Two-orbital bosons with pair exchange on the pyrochlore lattice at filling 1

Each site of the infinite pyrochlore lattice (corner-sharing tetrahedra) holds any number of bosons a and b, with n = n_a + n_b. A site has 6 neighbours.
H = −Σ_⟨ij⟩ K_ij + Σ u_i, with K_ij = a_i†a_j + b_i†b_j + h.c. and u = 3.6n(n − 1) − 0.6(a†² + b†²)(a² + b²).
Bound e, the lowest energy per site at mean density ⟨n⟩ = 1.

Bounds and percentage ranges are rounded outwards (lower ends down, upper ends up). Gaps and other percentages come from the printed numbers.

Anderson's bound writes H as a sum of overlapping cluster Hamiltonians h, each at least its lowest level. A chemical potential handles the density: replacing u by v = u + n shifts e by 1. Each h conserves N = Σ n, so small N can be diagonalized (levels at or near the minimum are rounded down, to certified floors). For the tail of large N, h is bounded by a sum of one-site floors, since ±K_ij ≤ n_i + n_j, and (a†² + b†²)(a² + b²) ≤ n² gives u ≥ −3.6n + 3n².
A bond has h = −K₁₂ + (1/6)(v₁ + v₂). On |b, b⟩, |a, b⟩, |a, a⟩, |b², 0⟩, |ab, 0⟩, |a², 0⟩ (symmetrized) it is [1/3, 0, 0, −2, 0, 0; 0, 1/3, 0, 0, −2, 0; 0, 0, 1/3, 0, 0, −2; −2, 0, 0, 4/3, 0, −0.2; 0, −2, 0, 0, 23/15, 0; 0, 0, −2, −0.2, 0, 4/3]. For N = 0…4 the lowest levels are 0, −0.833, −1.3063, −1.237, −0.774. For whole n the floor is 0.5n² − (43/30)n ≥ n − 43/15 on each end, so h ≥ N − 86/15, which is at least −0.7334 from N = 5 on. So e ≥ −1 + 3 × (−1.3063) ≥ −4.919.

Trial states bound e from above. The best Gutzwiller product of one-site states that was found has probabilities P(0), P(1), … ≈ 0.264, 0.504, 0.203, 0.028, 0.001, <0.001, … with a condensate amplitude of 0.96. From its unrounded amplitudes, on-site energy 1.728 and hopping −5.517 give e ≤ −3.789. Products of clusters of 2 sites, holding 1/6 of the bonds, give −3.797.

In the table, a cluster's bonds first have equal weights within a class, each with its share of its ends. Then each u, n and bond gets its own weight. The chemical potential is optimized for every entry. Sectors up to the listed N are certified one by one, on symmetric states, which hold the lowest level by Perron–Frobenius. A 4-clique is four mutually bonded sites. Gaps from the reweighted bounds to −3.797 are relative to T = 5.52, the size of the hopping energy in the cluster product.
clusters | sites | N ≤ | states in the largest sector | e ≥ (equal) | e ≥ (reweighted) | gap | seconds
bonds | 2 | 18 | 670 | −4.919 | −4.919 | 20% | 0.2
pairs of adjacent bonds | 3 | 8 | 671 | −4.465 | −4.453 | 12% | 0.2
triangles | 3 | 8 | 242 | −4.450 | −4.450 | 12% | 0.06
4-cliques | 4 | 10 | 1100 | −4.304 | −4.304 | 9.2% | 0.1

At the optimum the 4-site cluster has N = 4, and P(n) ≈ 0.237, 0.543, 0.203, 0.017, <0.001, …, against 0.263, 0.505, 0.203, 0.027, 0.002, <0.001, … in the cluster product. Thus −4.304 ≤ e ≤ −3.797, and the Gutzwiller bound is too high by 0.14% to 9.4% of T.

With the hopping scaled by s, using reweighted 4-cliques:
s | e ≥ | Gutzwiller e ≤
1/4 | −0.423 | −0.153
1/2 | −1.558 | −1.170
3/4 | −2.898 | −2.436
5/4 | −5.741 | −5.186
3/2 | −7.196 | −6.609
2 | −10.134 | −9.500
As e is concave in s, the true hopping energy at s = 1 is at least (−10.134 + 3.797)/1 = −6.337 and at most (−3.797 + 0.423)/0.75 < −4.498.